Spectral gap of a quantum graph with twelve vertices and 13 wires

The wires are AC, AJ, BH, CF, CH, DE, DL, FH, FI of length 1; AB, BK, CD, FG of length 3. The Hamiltonian is −d²/dx², with ψ continuous and outgoing slopes that add up to zero at each vertex, so λ₁ = 0. Bound the gap λ₂. How far does it fall when a wire is cut at its midpoint?

Bounds are rounded outwards (lower ones down, upper ones up). Percentages and ratios come from the printed bounds.

Cutting AJ, BK, CD, DE, DL, FG or FI disconnects the graph, so rearrangement compares it only with an interval of the same length 21 (Nicaise): λ₂ ≥ π²/441 ≥ 0.0223.

From above, take ψ linear on each wire, with A = −1, B = −2, C = 0, D = 8, E = 8, F = −1, G = −2, H = −1, I = −1, J = −1, K = −4, L = 8.

wire | ℓ | ∫ψ′² | ∫ψ | ∫ψ²
AB | 3 | 1/3 | −9/2 | 7
AC | 1 | 1 | −1/2 | 1/3
AJ | 1 | 0 | −1 | 1
BH | 1 | 1 | −3/2 | 7/3
BK | 3 | 4/3 | −9 | 28
CD | 3 | 64/3 | 12 | 64
CF | 1 | 1 | −1/2 | 1/3
CH | 1 | 1 | −1/2 | 1/3
DE | 1 | 0 | 8 | 64
DL | 1 | 0 | 8 | 64
FG | 3 | 1/3 | −9/2 | 7
FH | 1 | 0 | −1 | 1
FI | 1 | 0 | −1 | 1
all | 21 | 82/3 | 4 | 721/3

With its mean removed, λ₂ ≤ (82/3)/(721/3 − 4²/21) = 574/5031 ≤ 0.1141.

On all such functions, ∫ψ′² − 0.111∫ψ² has the diagonal (2.148, 1.408, 3.111, 2.148, 0.963, 3.111, 0.2223, 2.889, 0.963, 0.963, 0.2223, 0.963) and the off-diagonals −1.0185 for ℓ = 1 and −0.3888 for ℓ = 3. Of its pivots 2.15, 1.34, 2.60, 2.09, 0.467, 2.69, 0.166, 0.451, −0.829, 0.917, 0.199, 0.0033, one is negative, so these functions' gap exceeds 0.111. The rest of a general ψ vanishes at the vertices, adds its energy without a cross term, and costs at least π²/9. By Cauchy–Schwarz, 1/λ₂ ≤ 1/0.111 + 9/π², so λ₂ ≥ 0.1007. Dividing the wires into equal elements, the same two arguments give:

length | nodes | lower | upper | width/upper | time
1 | 20 | 0.1073 | 0.1086 | 1.2% | 3 ms
1/2 | 41 | 0.10753 | 0.10784 | 0.29% | 4 ms
1/4 | 83 | 0.107578 | 0.107653 | 0.070% | 8 ms
1/8 | 167 | 0.107588 | 0.107607 | 0.018% | 20 ms

On a wire of length ℓ, a solution of energy k² is fixed by its end values, which allows an exact count. The number of levels below k² is Σ⌊kℓ/π⌋ plus the number of negative Gaussian pivots of the vertex matrix with diagonal Σ cot kℓ and off-diagonals −1/sin kℓ.

Here every kℓ is below π, so only the pivots count.

k | pivots, A to L | count
0.32801 | 6.54, 4.05, 7.93, 6.36, 1.42, 8.19, 0.489, 1.29, −2.96, 2.68, 0.579, 1.4×10⁻⁵ | 1
0.32802 | 6.54, 4.05, 7.93, 6.36, 1.42, 8.19, 0.489, 1.29, −2.96, 2.68, 0.579, −6.5×10⁻⁵ | 2

The count alone gives 0.1075905 ≤ λ₂ ≤ 0.1075972, and its lower bound is 4.8 times the first one.

A cut only removes a constraint, so it cannot raise λ₂. The same count is repeated for each wire that lies on a loop.

cut | trial ψ at its vertices | new λ₂ ≥ | new λ₂ ≤ | change of midpoint
AB | −1, −2 | 0.098567 | 0.098568 | −8.4%
AC | −1, 0 | 0.074823 | 0.074825 | −30%
BH | −2, −1 | 0.059135 | 0.059136 | −45%
CF | 0, −1 | 0.092694 | 0.092695 | −14%
CH | 0, −1 | 0.095246 | 0.095247 | −11%
FH | −1, −1 | 0.10623 | 0.10624 | −1.3%

Among these, the largest fall is 45%, for BH.